Glauber dynamics of a lattice gas on the rectangular lattice

Every site of the rectangular lattice (each site has 2 horizontal bonds and 2 vertical bonds) has a particle (●) or none (○). A configuration's weight has a factor 1/3 per horizontal bond with both ends occupied, 1/4 per vertical bond with both ends occupied and 3 per particle. At rate 1 each site is redrawn given the rest. Bound the generator's least nonzero decay rate Δ, for all large periodic systems whose sides are multiples of 6 cells.

All bounds and ranges are rounded outwards (lower limits down, upper ones up). The percentage width comes from the printed bounds.

Dobrushin's bound. A one-site difference between two coupled copies heals at rate 1. It spreads to a neighbour no faster than its influence, the total variation by which it changes that neighbour's law. So Δ ≥ 1 − Σ influence. Throughout, outside neighbours are treated as independent, even if shared or adjacent, which only adds cases. A site's law, as one neighbour (the partner) changes, with one row for each value of its odds:
other neighbours | odds ●:○ without the partner | P(●) if the partner is ●, ○ | influence
horizontal bond:
horizontal ●, vertical ●● | 1:16 | 1/49, 1/17 | 32/833
horizontal ●, vertical ●○ | 1:4 | 1/13, 1/5 | 8/65
horizontal ●, vertical ○○ | 1:1 | 1/4, 1/2 | 1/4
horizontal ○, vertical ●● | 3:16 | 1/17, 3/19 | 32/323
horizontal ○, vertical ●○ | 3:4 | 1/5, 3/7 | 8/35
horizontal ○, vertical ○○ | 3:1 | 1/2, 3/4 | 1/4
vertical bond:
horizontal ●●, vertical ● | 1:12 | 1/49, 1/13 | 36/637
horizontal ●●, vertical ○ | 1:3 | 1/13, 1/4 | 9/52
horizontal ●○, vertical ● | 1:4 | 1/17, 1/5 | 12/85
horizontal ●○, vertical ○ | 1:1 | 1/5, 1/2 | 3/10
horizontal ○○, vertical ● | 3:4 | 3/19, 3/7 | 36/133
horizontal ○○, vertical ○ | 3:1 | 3/7, 3/4 | 9/28
Here 1 − (2·1/4 + 2·9/28) is −1/7, so it fails.

Pairs. Minus the generator is a sum H of projectors hₓ = 1 − (conditional average over site x), which commute unless adjacent, so H² ≥ H + Σ{h,h′} over bonds. Also {h,h′} ≥ −c(h + h′), with c the two sites' maximal correlation given the rest. The largest distinct values:
bond | their odds without each other | joint weights | c²
horizontal | 1:1, 1:1 | [[1,3], [3,3]] | 6²/(4·6·4·6) = 1/16
vertical | 3:1, 3:1 | [[9,12], [12,4]] | 108²/(21·16·21·16) = 81/784
So the largest c on each bond equals the largest influence, and this gains nothing on Dobrushin.

The coefficient of h may depend on the other sites, which h leaves alone. An exact check shows {h,h′} + ah + a′h′ ≥ 0 with these a, listed by the site's odds without its partner, for partner ●, ○:
vertical bond: 1:12 → 0.404, 0.049; 3:4 → 0.394, 0.238; 3:1 → 0.349, 0.276; 1:3 → 0.445, 0.146; 1:4 → 0.387, 0.124; 1:1 → 0.42, 0.253
horizontal bond: 1:16 → 0.086, 0.038; 3:16 → 0.167, 0.096; 3:4 → 0.323, 0.196; 3:1 → 0.269, 0.214; 1:4 → 0.242, 0.112; 1:1 → 0.344, 0.205
Over its bonds, a site's a add up, for example, to 0.049 + 0.445 + 2·0.242 = 0.978 amid horizontal ●●, vertical ●○; 0.124 + 0.42 + 0.323 + 0.112 = 0.979 amid horizontal ●○, vertical ●○; 2·0.146 + 2·0.344 = 0.98 amid horizontal ●●, vertical ○○; 2·0.253 + 0.269 + 0.205 = 0.98 amid horizontal ●○, vertical ○○; 2·0.394 + 2·0.096 = 0.98 amid horizontal ○○, vertical ●●; 0.238 + 0.349 + 2·0.196 = 0.979 amid horizontal ○○, vertical ●○; 2·0.276 + 2·0.214 = 0.98 amid horizontal ○○, vertical ○○. The largest possible sum is 0.98, so Δ ≥ 0.02.

Clusters. A semidefinite program shares the products in H² among the bonds and the connected sets of k sites, so that each set's Σb{h,h′} + Σah is ≥ 0 for every boundary. Then Δ ≥ 1 − Σa, summed over the sets that contain a site.
k | shapes | boundary cases | Δ ≥ (each a constant) | Δ ≥ (each a depends on the neighbours) | unknowns in the latter | seconds
2 | 2 | 42 | fails (≈ −0.14) | 0.0230 | 24 | 0.04
3 | 3 | 312 | fails (≈ −0.10) | 0.0570 | 113 | 0.3
4 | 9 | 2428 | fails (≈ −0.040) | 0.0778 | 359 | 34
Without the positive products of non-neighbours, k = 4 gives 0.0583.

Upper bound. Δ ≤ ⟨H²⟩/⟨H⟩ for any test function. Take Σεₓuₓ, with u = 1, 0 on ●, ○ and ε alternating in sign. With dₓ = hₓuₓ, the ratio is 1 + 2Σ_bonds Re(ε*ε′)⟨dd′⟩/Σ_sites |ε|²⟨d²⟩. Each average lies between its extremes over all boundary conditions of a surrounding patch:
patch | ⟨d²⟩ | ⟨dd′⟩ horizontal | ⟨dd′⟩ vertical | Δ ≤
8 sites (0.02 s) | 0.097 to 0.208 | 0.0191 to 0.051 | 0.0256 to 0.0641 | 0.571
10 sites (0.02 s) | 0.101 to 0.202 | 0.0197 to 0.0486 | 0.0264 to 0.0604 | 0.544
14 sites (0.03 s) | 0.106 to 0.198 | 0.0211 to 0.0438 | 0.0278 to 0.0553 | 0.507
20 sites (0.5 s) | 0.126 to 0.196 | 0.0227 to 0.0386 | 0.0297 to 0.0489 | 0.466
Per cell, the last is 1 + (−2·0.0227 − 2·0.0297)/(0.196). So 0.0778 ≤ Δ ≤ 0.466, a width of 83% of the upper bound.